Ground-state bootstrap of a double well coupled to a harmonic mode

On the whole of ℝ², with ħ = 1, H = ½(p_x² + p_y²) + V and
  V = 0.5(x² − 3)² + 0.5(y − x²/4)².
Bound the ground energy E₀ on both sides.

Bounds, including derived ones, are rounded outwards (lower ones down, upper ones up). Widths, growth factors and percentages come from the printed numbers.

Expanded, V = 0.53125x⁴ − 0.25x²y − 3x² + 0.5y² + 4.5. The ground state is invariant under x → −x. The partial derivatives of V are
  V_x = 2.125x³ − 0.5xy − 6x
  V_y = −0.25x² + y
Stationarity, ⟨[H, O]⟩ = 0, gives
  O = xp_x: ⟨p_x²⟩ = 2.125⟨x⁴⟩ − 0.5⟨x²y⟩ − 6⟨x²⟩
  O = yp_y: ⟨p_y²⟩ = −0.25⟨x²y⟩ + ⟨y²⟩
  O = p_y: −0.25⟨x²⟩ + ⟨y⟩ = 0
So E₀ = ⟨ε⟩, with ε = 1.59375x⁴ − 0.625x²y − 6x² + y² + 4.5.

Every state has ⟨O†O⟩ ≥ 0, and the ground state also has ⟨O†[H, O]⟩ ≥ 0, as O cannot lower its energy. For O = ∂_x + W, with a polynomial W, these are ⟨P⟩ ≥ 0 and ⟨N⟩ ≥ 0, where
  P = xV_x + W² − W_x, N = ½V_xx − 2WV_x + 0.5|∇W|², and likewise in the other variables.

From below:
  O = ∂_x + 0.2x: P₁ = 2.125x⁴ − 0.5x²y − 5.96x² − 0.2
  O = ∂_y + 0.9y − 0.2x²: P₂ = 0.04x⁴ − 0.61x²y + 1.81y² − 0.9
  ε − 0.5P₁ − 0.5P₂ = 0.51125x⁴ − 0.07x²y − 3.02x² + 0.095y² + 5.05
This equals 0.4 + vᵀGv, where the positive pivots of G's Gaussian elimination show that it is a sum of squares:
  v = (y, x², 1), G = [0.095, −0.035, 0; −0.035, 0.51125, −1.51; 0, −1.51, 4.65], pivots ≈ 0.095, 0.50, 0.075
Hence E₀ ≥ 0.4.

From above:
  O = ∂_x + 0.8x: N₃ = −3.4x⁴ + 0.8x²y + 12.7875x² − 0.25y − 2.68
  O = ∂_y + y: N₄ = 0.5x²y − 2y² + 1
  −ε − 0.47N₃ − 0.52N₄ − 0.12V_y = 0.00425x⁴ − 0.011x²y + 0.019875x² + 0.04y² − 0.0025y − 3.7604
This equals −3.85 + vᵀGv:
  v = (y, x², 1), G = [0.04, −0.0055, −0.00125; −0.0055, 0.00425, 0.0099375; −0.00125, 0.0099375, 0.0896], pivots ≈ 0.040, 0.0035, 0.062
Hence E₀ ≤ 3.85.

Give weight 1 to x and weight 2 to y and each momentum. Both conditions, for all O up to a total weight, and stationarity, for products of two such O, form a semidefinite program in the moments. Its least and greatest ⟨H⟩ bound E₀, and its duals are checked exactly. The width between the bounds is relative to the zero-point energy, E₀ − min V ≈ 2.16.

constraints | free moments | lower | upper | width | seconds
⟨V⟩ with position moments only | 5 | 0 | none | — | 0.009
weight 2, without ⟨O†[H, O]⟩ ≥ 0 | 4 | 0.54 | none | — | 0.01
weight 2 (6 operators) | 4 | 0.54 | 3.71 | 1.5 | 0.02
weight 3 (10 operators) | 8 | 1.97 | 3.68 | 0.79 | 0.03
weight 4 (20 operators) | 13 | 2.1589 | 2.179 | 0.0093 | 0.06
weight 5 (30 operators) | 22 | 2.16421 | 2.1744 | 0.0047 | 0.1
weight 6 (50 operators) | 29 | 2.16449067 | 2.1644970 | 2.9×10⁻⁶ | 0.5
weight 7 (70 operators) | 45 | 2.16449122 | 2.16449124 | 9.3×10⁻⁹ | 1

Trial states give E₀ ≤ 2.178 (Hartree product) and E₀ ≤ 2.16449133 (44 oscillator states a variable). The bootstrap's upper bound passes the first at weight 5.

With constraints left out at weight 5, each bound's distance from the opposite end of the best interval, [2.16449122, 2.16449124], grows by the factor in brackets:

restriction | lower | upper
no product of two momenta | 2.142 (×80) | 2.33 (×17)
no O above weight 2 mixes variables | 2.144 (×73) | 2.30 (×14)
⟨O†[H, O]⟩ ≥ 0 only to weight 4, stationarity kept | 2.1589 (×20) | 2.179 (×1.5)
no O of weight 5 acts on x | 2.1589 (×20) | 2.179 (×1.5)
no O of weight 5 acts on y | 2.1630 (×5.3) | 2.177 (×1.3)

The same constraints bound other means. The further columns are uncertified.

mean of | certified at weight 5 | a loose optimum at weight 2, without ⟨O†[H, O]⟩ ≥ 0 | Hartree product state
y | [0.6573, 0.6649] | 0.75 | 0.66
x² | [2.629, 2.660] | 3.01 | 2.63
y² | [0.9488, 0.9578] | 1.07 | 0.93
x²y² | [2.632, 2.681] | not fixed | 2.46
x⁴ | [8.55, 8.69] | 9.08 | 8.55
p_x² | [1.490, 1.564] | 0.083 | 1.50

The covariance of x² and y² is in [0.08, 0.19], so they are correlated. A Gaussian with variances 0.15 and 0.5, centred at (−1.6, 0.67), gives E₀ ≤ 2.2154, above the best upper bound by 2.4% of the zero-point energy. The harmonic approximation min V + ½Σω, with min V ≈ 0 and ω ≈ 0.97, 3.58, gives 2.275, which is provably too high.